Ternary alloy on the lattice of corner-sharing octahedra: how to share the energy among clusters

The infinite lattice of corner-sharing octahedra consists of the integer points (x, y, z) with exactly one odd coordinate, with metric R² = x² + y² + z². Each site holds an atom X, Y or Z. An X or Y has the energy −μ, and a pair of them has V, labelled by its symmetry class and species. Z has no energy.

class | R² | example | pairs per site
1 | 2 | (1,0,0) to (0,1,0) | 4

Bound the ground-state energy per site, E₀, for (V₁_XX, V₁_YY, V₁_XY, μ_X, μ_Y) = (4, 2, 1, 11, 5), (3, 3, 3, 7, 9) and (8, 5, 6, 11, 3).

With θ and P the fractions of sites and of ordered pairs that hold those species, the energy per site is E = 4V₁_XX P₁_XX + 4V₁_YY P₁_YY + 8V₁_XY P₁_XY − μ_X θ_X − μ_Y θ_Y. If a cluster's energy ε averages to E over its symmetry images, then E₀ ≥ min ε. Equal shares divide each coefficient by the number of such terms in the cluster. Optimized shares, from a linear program, move weight between terms that are congruent under the lattice's symmetries. Consistent marginals also allow differences of congruent products that are not in H, which average to zero too. Every bound is checked exactly on all states. The clusters need not be nested, and a site's letter also stands for its value.

sites | cluster | terms in θ_X, θ_Y, P₁_XX, P₁_YY, P₁_XY | states up to symmetry
4 | a (1,0,0), b (0,1,0), c (2,1,0), d (1,2,0) | 4, 4, 4, 4, 8 | 21
6 | a (0,0,−1), b (0,−1,0), c (−1,0,0), d (1,0,0), e (0,1,0), f (0,0,1) | 6, 6, 12, 12, 24 | 56
8 | a (1,0,0), b (0,1,0), c (2,1,0), d (1,2,0), e (0,0,1), f (2,0,1), g (0,2,1), k (2,2,1) | 8, 8, 12, 12, 24 | 954

The 4-site cluster can be checked by hand. The table below lists its states up to symmetry, with their sums of the terms in θ_X, θ_Y, P₁_XX, P₁_YY, P₁_XY, and their energies.
For (4, 2, 1, 11, 5), equal shares for (θ_X, θ_Y, P₁_XX, P₁_YY, P₁_XY) are (−11/4, −5/4, 4, 2, 1), which gives ε₁ ≥ −11/2.
For (3, 3, 3, 7, 9), equal shares are (−7/4, −9/4, 3, 3, 3), which gives ε₂ ≥ −9/2.
For (8, 5, 6, 11, 3), equal shares are (−11/4, −3/4, 8, 5, 6), which gives ε₃ ≥ −11/2.

abcd | sums of its terms | 4ε₁ | 4ε₂ | 4ε₃
ZZZZ | 0, 0, 0, 0, 0 | 0 | 0 | 0
ZZZX | 1, 0, 0, 0, 0 | −11 | −7 | −11
ZZZY | 0, 1, 0, 0, 0 | −5 | −9 | −3
ZZXX | 2, 0, 1, 0, 0 | −6 | −2 | 10
ZZXY | 1, 1, 0, 0, 1 | −12 | −4 | 10
ZZYY | 0, 2, 0, 1, 0 | −2 | −6 | 14
ZXXZ | 2, 0, 0, 0, 0 | −22 | −14 | −22
ZXXX | 3, 0, 2, 0, 0 | −1 | 3 | 31
ZXXY | 2, 1, 0, 0, 2 | −19 | 1 | 23
ZXYZ | 1, 1, 0, 0, 0 | −16 | −16 | −14
ZXYX | 2, 1, 1, 0, 1 | −7 | 1 | 31
ZXYY | 1, 2, 0, 1, 1 | −9 | −1 | 27
ZYYZ | 0, 2, 0, 0, 0 | −10 | −18 | −6
ZYYX | 1, 2, 0, 0, 2 | −13 | −1 | 31
ZYYY | 0, 3, 0, 2, 0 | 1 | −3 | 31
XXXX | 4, 0, 4, 0, 0 | 20 | 20 | 84
XXXY | 3, 1, 2, 0, 2 | 2 | 18 | 76
XXYY | 2, 2, 1, 1, 2 | 0 | 16 | 72
XYYX | 2, 2, 0, 0, 4 | −16 | 16 | 68
XYYY | 1, 3, 0, 2, 2 | −2 | 14 | 68
YYYY | 0, 4, 0, 4, 0 | 12 | 12 | 68

For (4, 2, 1, 11, 5), take species Y at (0,0,1); species X at (1,0,0); otherwise species Z, with periods (2,0,0), (0,2,0), (0,0,2) (3-site cell). Its moments (θ_X, θ_Y, P₁_XX, P₁_YY, P₁_XY) are (1/3, 1/3, 0, 0, 1/6), so E₀ ≤ −4. The table gives a lowest state of each cluster under equal shares, and its lower bounds. Gaps, in brackets, are relative to the ordering energy (a uniformly random configuration’s energy minus this one’s), −16/9 + 4 = 20/9. Consistent marginals gain nothing over optimized shares on these clusters. An entry “same” repeats the bound to its left.

sites | lowest state | equal | optimized
4 | ZXXZ | −11/2 (68%) | same
6 | ZXYYXZ | −4 | same
8 | ZZZZXXXX | −11/2 (68%) | −4

So E₀ = −4. On 8 sites equal shares pick ZZZZXXXX, which, averaged over the cluster's symmetries, gives ⟨aˣ⟩ = 0 but ⟨eˣ⟩ = 1 (aˣ is 1 if a holds X, and otherwise 0), although these are congruent.

For (3, 3, 3, 7, 9), take species Y where y ≡ 1 mod 2; otherwise species Z (3-site cell). Its moments are (0, 1/3, 0, 0, 0), so E₀ ≤ −3. Gaps, in brackets, are relative to the ordering energy, 3. Consistent marginals gain nothing over optimized shares on these clusters.

sites | lowest state | equal | optimized
4 | ZYYZ | −9/2 (50%) | same
6 | ZZYYZZ | −3 | same
8 | ZZZZYYYY | −9/2 (50%) | −3

So E₀ = −3. On 8 sites equal shares pick ZZZZYYYY, which gives ⟨aʸ⟩ = 0 but ⟨eʸ⟩ = 1.

For (8, 5, 6, 11, 3), take species X where z ≡ 1 mod 2; otherwise species Z (3-site cell). Its moments are (1/3, 0, 0, 0, 0), so E₀ ≤ −11/3. Gaps, in brackets, are relative to the ordering energy, 58/9 + 11/3 = 91/9. Consistent marginals gain nothing over optimized shares on these clusters.

sites | lowest state | equal | optimized
4 | ZXXZ | −11/2 (18%) | same
6 | ZZXXZZ | −11/3 | same
8 | ZZZZXXXX | −11/2 (18%) | −11/3

So E₀ = −11/3.

The linear programs for the two largest clusters took 0.04 s on 6 sites and 0.4 s on 8 sites.